Quantum Max Cut on a 5-regular graph with 10 vertices and 25 edges

On 10 qubits, hᵢⱼ = (1 − SWAPᵢⱼ)/2 projects on a singlet. Bound the top eigenvalue λ of Σ hᵢⱼ over the 25 edges 1–2, 1–3, 1–4, 1–6, 1–8, 2–3, 2–5, 2–6, 2–9, 3–4, 3–7, 3–10, 4–5, 4–7, 4–9, 5–6, 5–8, 5–10, 6–7, 6–10, 7–8, 7–9, 8–9, 8–10, 9–10.

Bounds are rounded outwards (lower ones down, upper ones up). Percentages come from the printed bounds, and the share of λ that the matching achieves is rounded down.

Any state's score bounds λ from below. A maximum cut, {1,5,7,9,10} | {2,3,4,6,8}, misses 2–3, 2–6, 3–4, 5–10, 7–9, 9–10, and scores 19/2 as a product state. Singlets on the matching 1–8, 2–9, 3–10, 4–7, 5–6 leave 1/4 on the other edges, and score 5 + 20/4 = 10.

From above, a star of d edges has Σh ≤ (d+1)/2, so the positive parts of 2⟨h⟩ − 1 form a fractional matching. Its dual, yᵢ + yⱼ ≥ 1 with y = 1/2 on every vertex, gives λ ≤ (25 + 5)/2 = 15.

Squares of Hermitian operators are nonnegative, and expand by h² = h and {hᵢⱼ, hᵢₖ} = (hᵢⱼ + hᵢₖ − hⱼₖ)/2. Images are under the 20 symmetries generated by (1 2)(3 6)(4 5)(7 10)(8 9) and (2 3)(4 6)(5 7)(9 10).
  (8 − 3(h₁,₂ + h₁,₃ + h₁,₄ + h₁,₆ + h₁,₈))² = 64 − 21(h₁,₂ + h₁,₃ + h₁,₄ + h₁,₆ + h₁,₈) − 4.5(h₂,₃ + h₂,₄ + h₂,₆ + h₂,₈ + h₃,₄ + h₃,₆ + h₃,₈ + h₄,₆ + h₄,₈ + h₆,₈), weight 1, 10 images
  (9 − 3(h₁,₂ + h₁,₃ + h₁,₄ + h₁,₆) − 4h₁,₈)² = 81 − 25.5(h₁,₂ + h₁,₃ + h₁,₄ + h₁,₆) − 32h₁,₈ − 4.5(h₂,₃ + h₂,₄ + h₂,₆ + h₃,₄ + h₃,₆ + h₄,₆) − 6(h₂,₈ + h₃,₈ + h₄,₈ + h₆,₈), weight 1, 10 images
  (10 − 3(h₁,₂ + h₁,₃) − 4(h₁,₄ + h₁,₆ + h₁,₈))² = 100 − 28.5(h₁,₂ + h₁,₃) − 36(h₁,₄ + h₁,₆ + h₁,₈) − 4.5h₂,₃ − 6(h₂,₄ + h₂,₆ + h₂,₈ + h₃,₄ + h₃,₆ + h₃,₈) − 8(h₄,₆ + h₄,₈ + h₆,₈), weight 1, 10 images
The weighted sum is ≥ 0, with constant 10×64 + 10×81 + 10×100 = 2450. Dropping non-edges, each coefficient of −h should reach 179:
  10 edges like 1–2: 2×21 + 4×4.5 + 2×25.5 + 2×28.5 + 2×6 = 180
  10 edges like 1–4: 2×21 + 3×4.5 + 2×25.5 + 2×36 = 178.5, short by 0.5 each
  1–8, 2–9, 3–10, 4–5, 6–7: 2×21 + 2×32 + 2×36 = 178, short by 1 each
Since h ≤ 1, λ ≤ (2450 + 10)/179 < 13.7431.

Diagonalization certifies 12.85272 ≤ λ ≤ 12.85273. Measured from the lower end, the stars are 17% off and these squares 6.9%. At level k of a hierarchy, a semidefinite program finds the best sum of squares of degree-k polynomials in Paulis or swaps:
  Pauli level 1 (5 moments): λ ≤ 18.3853, 43% off
  swap level 1 (51 moments): λ ≤ 12.9419, 0.69% off
  Pauli level 2 (51 moments): λ ≤ 12.9101, 0.45% off
  swap level 1 plus products of two edges (279 moments, 1 s): λ ≤ 12.85273, <0.001% off

Uncertified ⟨h⟩ at swap level 1 (in brackets, the top eigenstate), for one edge of each symmetry class: 0.37 (0.37) on 1–2, 0.58 (0.56) on 1–4, 0.69 (0.71) on 1–8.

Total spin 5 scores 0. For each lower total spin S, the top eigenvalue, and its bound from swap level 1 with ⟨hS²⟩ = S(S+1)⟨h⟩ imposed:
  S = 4, irrep [9,1], dimension 10 − 1 = 9: x/2 ≈ 4.118, where x² − 12x + 31 = 0; bound 4.135
  S = 3, irrep [8,2], dimension 45 − 10 = 35: 7.481; bound 7.677
  S = 2, irrep [7,3], dimension 120 − 45 = 75: 10.058; bound 10.363
  S = 1, irrep [6,4], dimension 210 − 120 = 90: 11.846; bound 12.101
  S = 0, irrep [5,5], dimension 252 − 210 = 42: 12.853; bound 12.942
Only S = 0 has a bound reaching λ.

By the printed squares alone, the matching achieves 10/13.7431 ≥ 72.7% of λ.